The second electron miniband of an InGaAs-based superlattice with six layers in 23 nm

At zero in-plane momentum, an electron's envelope u(z) has H = −(d/dz) p (d/dz) + V, with p = (38.1/m) meV nm² for a relative mass m. These model layers repeat without end:

layer | material | d (nm) | V (meV) | m
1 | In0.52Al0.48As | 2.5 | 520 | 0.075
2 | In0.53Ga0.47As | 6 | 0 | 0.043
3 | In0.52Al0.48As | 1.5 | 520 | 0.075
4 | In0.53Ga0.47As | 5 | 0 | 0.043
5 | In0.52Al0.48As | 2 | 520 | 0.075
6 | InP | 6 | 240 | 0.08

Enclose miniband 2 for all Bloch vectors, in meV.

All bounds are rounded outwards (lower ones down, upper ones up). Widths, gaps and percentages come from the printed bounds.

A free (Neumann) cut lets u jump, so it can only lower the levels. A hard (Dirichlet) one forces u = 0, and can only raise them. Neither leaves any dependence on the Bloch vector. Cutting all six interfaces leaves boxes with levels V + p(jπ/d)², from j = 0 if free and j = 1 if hard. Here p ≈ 508, 886, 508, 886, 508, 476.3 and pπ²/d² ≈ 802, 243, 2228, 350, 1253, 131. Rounded outwards, the free levels start 0, 0, 240 and the hard ones 243, 350, 371.

Cutting through the middles of layers 1, 3 and 5 leaves three wells.

between layers | lowest free levels ≥ | lowest hard levels ≤
1 and 3 | 79.31, 338.48 | 120.66, 498.26
3 and 5 | 93.93, 415.69 | 161.64, 674.88
5 and 1 | 288.77 | 318.63

Sorted, these put miniband 2 in [93.93, 161.64] and miniband 3 above 288.77, which proves a gap between them.

Each level is certified by a count. A layer's solution with end values u and w gives ⟨H − E⟩ = a(u² + w²) − 2buw, where q = √(|E − V|/p), a = pq cot qd and b = pq/sin qd (hyperbolic if E < V). Adding these forms gives an exact Schur complement, a cyclic matrix in which neighbouring interfaces couple by −b (the last by +b if u is antiperiodic). So the levels below E number Σ ⌊qd/π⌋, over layers with E > V, plus that matrix's negative pivots (Wittrick–Williams).

By Floquet theory the bottom of miniband 2 is the second antiperiodic level. At E = 131.61, with p and q unrounded in the later columns:

layer | E − V | q | qd | a | b
1 | −388.39 | 0.8744 | 2.186 | 455.548 | 101.103
2 | 131.61 | 0.3854 | 2.312 | −312.828 | 463.113
3 | −388.39 | 0.8744 | 1.312 | 513.705 | 258.051
4 | 131.61 | 0.3854 | 1.927 | −127.066 | 364.360
5 | −388.39 | 0.8744 | 1.749 | 471.919 | 159.392
6 | −108.39 | 0.4771 | 2.862 | 228.690 | 26.046

From the interface before layer 1, the diagonal is 684.238, 142.720, 200.877, 386.639, 344.853, 700.609 and the corner entry 26.046. These rounded entries have pivots 684, 128, −1478, 432, 37.3, 1.4, of the same signs as the exact ones, so the count is 0 + 1 = 1 and the bottom is above 131.61.

The top of miniband 2 is the second periodic level. At E = 131.76:

layer | E − V | q | qd | a | b
1 | −388.24 | 0.8742 | 2.186 | 455.470 | 101.127
2 | 131.76 | 0.3856 | 2.314 | −313.835 | 463.937
3 | −388.24 | 0.8742 | 1.311 | 513.644 | 258.077
4 | 131.76 | 0.3856 | 1.928 | −127.566 | 364.717
5 | −388.24 | 0.8742 | 1.748 | 471.847 | 159.418
6 | −108.24 | 0.4767 | 2.860 | 228.538 | 26.080

From the interface before layer 1, the diagonal is 684.008, 141.635, 199.809, 386.078, 344.281, 700.385 and the corner entry −26.080. These rounded entries have pivots 684, 127, −1499, 431, 35.3, −2.1, of the same signs as the exact ones, so the count is 0 + 2 = 2 and the top is below 131.76.

Bisecting on the same count gives the levels for each choice of cut:

cut at | bottom ≥ | top ≤ | excess over the last row's width | time
every interface | 0 | 350 | 2.5×10⁵% | –
every barrier | 93.93 | 161.64 | 4.9×10⁴% | 0.9 s
middle of layer 1 only | 129.87 | 134.06 | 2936% | 0.2 s on average
middle of layer 2 only | 98 | 301 | 1.5×10⁵% | –
middle of layer 3 only | 103.7 | 143.6 | 2.9×10⁴% | –
middle of layer 4 only | 122 | 301 | 1.3×10⁵% | –
middle of layer 5 only | 121.9 | 144.2 | 1.6×10⁴% | –
middle of layer 6 only | 131.573 | 131.795 | 61% | –
no cut | 131.615 | 131.753 | – | 0.2 s

The free cut in layer 3 loses about 28 at the bottom. Adding γu² just after it and subtracting γu² just before it changes nothing in the uncut crystal, but makes the bound 125.217 at γ = 550, 131.530 at γ = 1100 and 120.266 at γ = 2200 meV nm. These γ are chosen from the uncut crystal's edge state, as about half, once and twice its p(du/dz)/u ≈ 1092 there.

With no cut, the bottom is also at most 131.616 and the top at least 131.752, so the width lies in [0.136, 0.138]. Miniband 1 ends in [90.214, 90.215], so the gap below lies in [41.400, 41.402]. Miniband 3 starts in [301.304, 301.305], so the gap above lies in [169.551, 169.553].